Bound states of a waveguide junction with three leads

· · · A · · ·
· · B C · ↑ ·
· · · D E F ·
· G H I J K →
L M N · O · ·
↓ · · · · · ·

The lettered columns are 4, 3, 3, 5, 3 and 4 wide, and the rows, from the top, 5, 3, 3, 5 and 5 high. Each arrow continues its row or column to infinity. With hard walls, bound the eigenvalues λₙ of −∇² below the continuum.

Bounds are rounded outwards (lower ones down, upper ones up). Gaps and binding energies come from the printed numbers.

The leads are 4 and 5 wide, so the continuum's edge is π²/25 = 0.3947842. Hersch's method gives each shared border its own number p, and adds p∫ψ² over that border to the energy on one side and −p∫ψ² on the other, which changes nothing in total. Each piece then separates into intervals with these Robin coefficients at their ends (∞ at walls), and λ₁ is at least the lowest piece's level. The table gives each interval's two coefficients and its ground state, with rounded constants and coordinates measured within the piece, and adds up the exact levels, each rounded down.

piece | x ends: ground state | y ends: ground state | level ≥
A | (∞, ∞): sin(πx/5) | (−0.49, ∞): sinh(0.482(5−y)) | 0.394 − 0.233 = 0.161
B | (∞, −0.97): sinh(0.964x) | (∞, ∞): sin(πy/3) | −0.930 + 1.096 = 0.166
C | (0.97, ∞): sin(0.529(5−x)) | (−0.35, 0.49): sinh(0.332(3−y) + 0.83) | 0.279 − 0.111 = 0.168
D | (∞, 0.15): sin(0.388x) | (−0.15, 0.35): sin(0.109(3−y) + 0.30) | 0.150 + 0.011 = 0.161
E | (−0.15, 0.01): cosh(0.236(3−x) + 0.042) | (−0.08, ∞): sin(0.467(3−y)) | −0.056 + 0.218 = 0.162
F | (−0.01, ∞): sin(0.386(4−x)) | (−0.2, 0.67): sin(0.124(3−y) + 0.18) | 0.149 + 0.015 = 0.164
G | (∞, −0.23): sin(0.312x) | (−0.07, ∞): sin(0.262(5−y)) | 0.097 + 0.068 = 0.165
H | (0.23, −0.22): sinh(0.216x + 1.7) | (0.43, ∞): sin(0.464(5−y)) | −0.047 + 0.215 = 0.168
I | (0.22, −0.07): sin(0.108x + 0.46) | (∞, 0.15): sin(0.388y) | 0.011 + 0.150 = 0.161
J | (0.07, 0.16): cos(0.266x − 0.26) | (0.96, 0.08): sin(0.304y + 0.31) | 0.070 + 0.092 = 0.162
K | (−0.16, 0.48): sin(0.0473(4−x) + 0.098) | (∞, 0.2): sin(0.406y) | 0.002 + 0.164 = 0.166
L | (∞, −0.35): sinh(0.285x) | (0.67, ∞): sin(0.500(5−y)) | −0.082 + 0.250 = 0.168
M | (0.35, −0.1): sin(0.196x + 0.51) | (∞, 0.07): sin(0.353y) | 0.038 + 0.124 = 0.162
N | (0.1, ∞): sin(0.580(3−x)) | (∞, −0.43): sinh(0.417y) | 0.336 − 0.174 = 0.162
O | (∞, ∞): sin(πx/3) | (∞, −0.96): sinh(0.960y) | 1.096 − 0.922 = 0.174

The leads at F and L, with p = −0.67, have π²/16 − 0.67² ≥ 0.167 and the lead at K, with p = −0.48, has π²/25 − 0.48² ≥ 0.164. So λ₁ ≥ 0.161.

Cutting off a lead 1.5 widths down with a Robin wall of coefficient κ leaves a tail that costs at least its threshold minus κ². So λₙ is at least the smaller of that and the cut region's n-th level, which finite elements bound by Lehmann–Goerisch. The same functions, with tails that decay at the rate κ, give upper bounds. Binding is the edge minus the upper bound.

n | widest lead's κ | lower | upper | binding/edge | gap/binding
1 | 0.4609 | 0.182230 | 0.182233 | 53.8% | 0.0014%
2 | 0.3361 | 0.281720 | 0.281733 | 28.6% | 0.011%
3 | 0.2588 | 0.327748 | 0.327755 | 17.0% | 0.010%

Neumann cuts at the arrows' tails (Robin ones in narrower leads) leave level 4 at or above 0.4231, so exactly three levels lie below the edge. The maps give the trial probabilities in percent (uncertified), with the sign of ψ, or ± where both signs matter.

n = 1, with 1% in the leads:
 ·  ·  · <1  ·  ·
 ·  · <1  1  ·  ·
 ·  ·  · 12 10  5
 · <1  2 26 28 15
<1 <1 <1  · <1  ·

n = 2, with 1% in the leads:
  ·   ·   ·  <1   ·   ·
  ·   ·  <1  <1   ·   ·
  ·   ·   ·  +1  −1  −2
  · +14 +24  +8  −3  −7
 +4 +22 +13   ·  <1   ·

n = 3, with 6% in the leads:
  ·   ·   ·  −1   ·   ·
  ·   ·  <1  −7   ·   ·
  ·   ·   · −15  ±1  +7
  ·  +3  ±2 −15  ±4 +23
 +3  +9  +4   ·  <1   ·